Four particles of charge −1 and two of charge 3 in a parabolic dot, at coupling 0.01

In the 3D continuum and in oscillator units, H = Σ (pᵢ² + rᵢ²)/2 + 0.01Σ qᵢqⱼ/rᵢⱼ, with each pair counted once, q = −1 for four particles and q = 3 for two, and no exchange symmetry imposed. Bound the lowest energy E.

Final and intermediate bounds are rounded outwards (lower ones down, upper ones up). Gaps come from the printed numbers.

1. Hall and Post's identity. Σ pᵢ² = ((Σ pᵢ)² + Σ (pᵢ − pⱼ)²)/6, and the same holds for positions. A pair has r = rᵢⱼ, −i∇ = (pᵢ − pⱼ)/2 and g = 3qᵢqⱼ times the coupling. H is the centre of mass, at 3/2, plus 1/3 of a sum over pairs of h = −∇² + r²/4 + g/r, with g = 0.03 for six −− pairs, 0.27 for one ++ pair and −0.09 for eight +− pairs. Replacing each h by its lowest level bounds E from below. That is an s level, so only s levels count here. At g = 0 the first two are 3/2 and 7/2. In the first, ⟨1/r⟩ = √(2/π), which is between 0.79788 and 0.79789, ⟨r⟩ is twice that, and 1/r has the variance 1 − 2/π < 0.3634.

2. Shared kinetic energy and Bazley. An attraction can take a share t of the kinetic energy, which makes a hydrogen atom at −g²/(4t) and leaves an oscillator scaled by √(1 − t). By Cauchy–Schwarz, a repulsion lifts the lowest level by at least g/⟨r⟩, up to the next s level (Bazley).
g = 0.03: h ≥ 1.5 + min(0.03/(2·0.79789), 2) ≥ 1.518799
g = 0.27: h ≥ 1.5 + min(0.27/(2·0.79789), 2) ≥ 1.669196
g = −0.09: h ≥ 1.5·√0.95 − 0.09²/(4·0.05) ≥ 1.421519
So E ≥ 3/2 + 2·1.518799 + (1/3)·1.669196 + (8/3)·1.421519 ≥ 8.88471.

3. Temple's inequality. In the ground state at g = 0, h has the mean 3/2 + g√(2/π) and the variance g²(1 − 2/π). If the mean is below the second s level, the lowest is at least mean − variance/(second − mean). A repulsion only raises levels, and for an attraction, Weyl's inequality bounds the second s level by the oscillator's second plus the atom's first.
g = 0.03: the second s level is at least 3.5, and the mean is between 1.523936 and 1.523937, so h ≥ 1.523936 − 0.3634·0.03²/(3.5 − 1.523937) ≥ 1.523770.
g = 0.27: the second s level is at least 3.5, and the mean is between 1.715428 and 1.715429, so h ≥ 1.715428 − 0.3634·0.27²/(3.5 − 1.715429) ≥ 1.700583.
g = −0.09: the second s level is at least 3.5·√0.966 − 0.09²/(4·0.034) ≥ 3.380, and the mean is between 1.428190 and 1.428191, so h ≥ 1.428190 − 0.3634·0.09²/(3.380 − 1.428191) ≥ 1.426681.
So E ≥ 3/2 + 2·1.523770 + (1/3)·1.700583 + (8/3)·1.426681 ≥ 8.91888.

4. A squeezed Gaussian. Any state's mean energy bounds E from above. Take the ground state without charges, and multiply the variance of each relative (Jacobi) mode by some u, which makes its energy 0.75(u + 1/u). A pair whose variance is multiplied by s has ⟨1/r⟩ = √(2/π)/√s. A like pair has its group's factor. The variance of a +− pair comes from each particle's offset from its group's centre, with the share (n − 1)/(2n) for a group of n, and the rest from the centres' separation. Take u = 0.997 for the three modes within the negative charges, 1.01 for the mode within the positive charges and 0.98 for the motion of one sign against the other. A +− pair's variance is then multiplied by (3/8)·0.997 + (1/4)·1.01 + (3/8)·0.98 = 0.993875.
The relative oscillators give 0.75·(3·(0.997 + 1/0.997) + 1.01 + 1/1.01 + 0.98 + 1/0.98) ≤ 7.500401, and the charges 0.01·√(2/π)·(6/√0.997 + 9/√1.01 − 24/√0.993875) ≤ −0.072683. So E ≤ 3/2 + 7.500401 − 0.072683 ≤ 8.92772.

Result: 8.91888 ≤ E ≤ 8.92772. Relative to the attraction in the free ground state, 8·0.03·√(2/π) ≈ 0.191, the gaps are 22.5% (shared kinetic energy and Bazley) and 4.6% (Temple). So the charges lower the energy from 9.

Second case. H = Σ (pᵢ² + rᵢ²)/2 + 0.03Σ qᵢqⱼ/rᵢⱼ, with each pair counted once, q = −1 for four particles and q = 3 for two, and no exchange symmetry imposed.

1. Hall and Post's identity. H is the centre of mass, at 3/2, plus 1/3 of a sum over pairs of h = −∇² + r²/4 + g/r, with g = 0.09 for six −− pairs, 0.81 for one ++ pair and −0.27 for eight +− pairs.

2. Shared kinetic energy and Bazley.
g = 0.09: h ≥ 1.5 + min(0.09/(2·0.79789), 2) ≥ 1.55639
g = 0.81: h ≥ 1.5 + min(0.81/(2·0.79789), 2) ≥ 2.00758
g = −0.27: h ≥ 1.5·√0.85 − 0.27²/(4·0.15) ≥ 1.26143
So E ≥ 3/2 + 2·1.55639 + (1/3)·2.00758 + (8/3)·1.26143 ≥ 8.6457.

3. Temple's inequality.
g = 0.09: the second s level is at least 3.5, and the mean is between 1.57180 and 1.57181, so h ≥ 1.57180 − 0.3634·0.09²/(3.5 − 1.57181) ≥ 1.57027.
g = 0.81: the second s level is at least 3.5, and the mean is between 2.14628 and 2.14629, so h ≥ 2.14628 − 0.3634·0.81²/(3.5 − 2.14629) ≥ 1.97015, and step 2's value stays.
g = −0.27: the second s level is at least 3.5·√0.9 − 0.27²/(4·0.1) ≥ 3.138, and the mean is between 1.28457 and 1.28458, so h ≥ 1.28457 − 0.3634·0.27²/(3.138 − 1.28458) ≥ 1.27027.
So E ≥ 3/2 + 2·1.57027 + (1/3)·2.00758 + (8/3)·1.27027 ≥ 8.6971.

4. A squeezed Gaussian. Take u = 0.99 for the three modes within the negative charges, 1.02 for the mode within the positive charges and 0.93 for the motion of one sign against the other. A +− pair's variance is then multiplied by (3/8)·0.99 + (1/4)·1.02 + (3/8)·0.93 = 0.975.
The relative oscillators give 0.75·(3·(0.99 + 1/0.99) + 1.02 + 1/1.02 + 0.93 + 1/0.93) ≤ 7.50448, and the charges 0.03·√(2/π)·(6/√0.99 + 9/√1.02 − 24/√0.975) ≤ −0.22414. So E ≤ 3/2 + 7.50448 − 0.22414 ≤ 8.7804.

Result: 8.6971 ≤ E ≤ 8.7804. Relative to the attraction in the free ground state, 8·0.09·√(2/π) ≈ 0.574, the gaps are 23.5% (shared kinetic energy and Bazley) and 14.5% (Temple). So the charges lower the energy from 9.

Third case. H = Σ (pᵢ² + rᵢ²)/2 + 0.06Σ qᵢqⱼ/rᵢⱼ, with each pair counted once, q = −1 for four particles and q = 3 for two, and no exchange symmetry imposed.

1. Hall and Post's identity. H is the centre of mass, at 3/2, plus 1/3 of a sum over pairs of h = −∇² + r²/4 + g/r, with g = 0.18 for six −− pairs, 1.62 for one ++ pair and −0.54 for eight +− pairs.

2. Shared kinetic energy and Bazley.
g = 0.18: h ≥ 1.5 + min(0.18/(2·0.79789), 2) ≥ 1.61279
g = 1.62: h ≥ 1.5 + min(1.62/(2·0.79789), 2) ≥ 2.51517
g = −0.54: h ≥ 1.5·√0.7 − 0.54²/(4·0.3) ≥ 1.01199
So E ≥ 3/2 + 2·1.61279 + (1/3)·2.51517 + (8/3)·1.01199 ≥ 8.2626.

3. Temple's inequality.
g = 0.18: the second s level is at least 3.5, and the mean is between 1.64361 and 1.64362, so h ≥ 1.64361 − 0.3634·0.18²/(3.5 − 1.64362) ≥ 1.63726.
g = 1.62: the second s level is at least 3.5, and the mean is between 2.79257 and 2.79258, so h ≥ 2.79257 − 0.3634·1.62²/(3.5 − 2.79258) ≥ 1.44442, and step 2's value stays.
g = −0.54: the second s level is at least 3.5·√0.8 − 0.54²/(4·0.2) ≥ 2.765, and the mean is between 1.06914 and 1.06915, so h ≥ 1.06914 − 0.3634·0.54²/(2.765 − 1.06915) ≥ 1.00665, and step 2's value stays.
So E ≥ 3/2 + 2·1.63726 + (1/3)·2.51517 + (8/3)·1.01199 ≥ 8.3115.

4. A squeezed Gaussian. Take u = 0.98 for the three modes within the negative charges, 1.04 for the mode within the positive charges and 0.87 for the motion of one sign against the other. A +− pair's variance is then multiplied by (3/8)·0.98 + (1/4)·1.04 + (3/8)·0.87 = 0.95375.
The relative oscillators give 0.75·(3·(0.98 + 1/0.98) + 1.04 + 1/1.04 + 0.87 + 1/0.87) ≤ 7.51665, and the charges 0.06·√(2/π)·(6/√0.98 + 9/√1.04 − 24/√0.95375) ≤ −0.46383. So E ≤ 3/2 + 7.51665 − 0.46383 ≤ 8.5529.

Result: 8.3115 ≤ E ≤ 8.5529. Relative to the attraction in the free ground state, 8·0.18·√(2/π) ≈ 1.15, the gaps are 25.2% (shared kinetic energy and Bazley) and 21.0% (Temple). So the charges lower the energy from 9.